Stability against breakup of charges (−2, −4, +3, +3) of masses (5, 1.5, 1, 1)

Four point charges move in continuous three-dimensional space, with H = Σ pᵢ²/2mᵢ + Σᵢ<ⱼ qᵢqⱼ/rᵢⱼ and ħ = 1. Particles 1 to 4 have charges −2, −4, +3, +3 and masses 5, 1.5, 1, 1. E is the bottom of the spectrum, at zero total momentum, with identical particles symmetric in space. Labels such as 13 name groups of particles. Is there a bound state, and by how much?

All bounds are rounded outwards (lower ones down, upper ones up). Percentages come from the printed numbers and, except the first trial function's, are rounded down.

By the HVZ theorem the continuum starts at the lowest breakup into two fragments. A trial energy proves binding only against lower bounds on those. A fragment with no attraction counts as 0, and a pair with attraction −g/r and ν = 1/mᵢ + 1/mⱼ has −g²/(2ν). Triples are bounded below by a verified local energy (Barta) or by their pairs. Upper bounds come from Gaussians or from their own breakups. Rounded outwards:
13, 14: g = 6, ν = 1.2, energy −15
23, 24: g = 12, ν = 5/3, energy −43.2
123, 124: [−43.290, −43.200], not shown to be below its pair 23
134: [−15.022, −15.000], not shown to be below its pair 13
234: [−53.103, −52.978], at least 22% below its pair 23

The breakups, up to symmetry, are:
fragments | their charges | energy
13 + 24 | +1, −1 | −58.2
234 + 1 | +2, −2 | [−53.103, −52.978]
123 + 4 | −3, +3 | [−43.290, −43.200]
134 + 2 | +4, −4 | [−15.022, −15.000]
12 + 34 | −6, +6 | 0
The lowest is 13 + 24. If the lowest breakup has oppositely charged fragments, their 1/r tail binds them. Here every breakup is of that type. So the system is bound whatever a trial function gives.

A first trial function is exp(−Σ aᵢⱼrᵢⱼ²), with a₁₃ = a₁₄ = 2.5, a₂₃ = a₂₄ = 7.6 and the rest zero. Its kinetic energy is (3/2)Σaν ≈ (3/2)(2 × 2.5 × 1.2 + 2 × 7.6 × 5/3) ≈ 47.0. Each ⟨1/r⟩ is √(8/(πΩ)), where Ω is the pair's resistance in a network of conductances aᵢⱼ: Ω₁₂ = 0.2658, Ω₁₃ = Ω₁₄ = 0.2495, Ω₂₃ = Ω₂₄ = 0.1153, Ω₃₄ = 0.1980. The potential energy is 8 × 3.095 − 12 × 3.195 − 24 × 4.700 + 9 × 3.586 ≈ −94.1. The total, about −47.1, is 19% short of −58.200.

Sums of such Gaussians, symmetrized and with every aᵢⱼ locally optimized as a random search adds terms, under a growing cap on their widths, give in ball arithmetic the upper bounds U. Margins are relative, and rounded down.
Gaussians | U | margin below −58.200 | seconds
1 | −53.6 | −7.91% | 0.02
3 | −60.7 | 4.29% | 0.07
8 | −63.4 | 8.93% | 0.2
20 | −64.196 | 10.3% | 0.8
60 | −64.346 | 10.5% | 2.3
200 | −64.358 | 10.5% | 11

U first passes −58.200 with three Gaussians. The system is bound, by at least 6.15. A separate splitting of H into triples gives E ≥ −70.79, so the binding energy is at most 12.6.

In the last trial state (⟨1/r⟩ is rounded so as to raise the energy, and ⟨r⟩ is uncertified):
pairs | qᵢqⱼ | ⟨1/r⟩ | ⟨r⟩ | ⟨r⟩ of the pair alone
12 | +8 | 3.0870 | 0.404 | –
13, 14 | −6 | 4.0069 | 0.364 | 0.300
23, 24 | −12 | 5.5806 | 0.290 | 0.208
34 | +9 | 3.1788 | 0.411 | –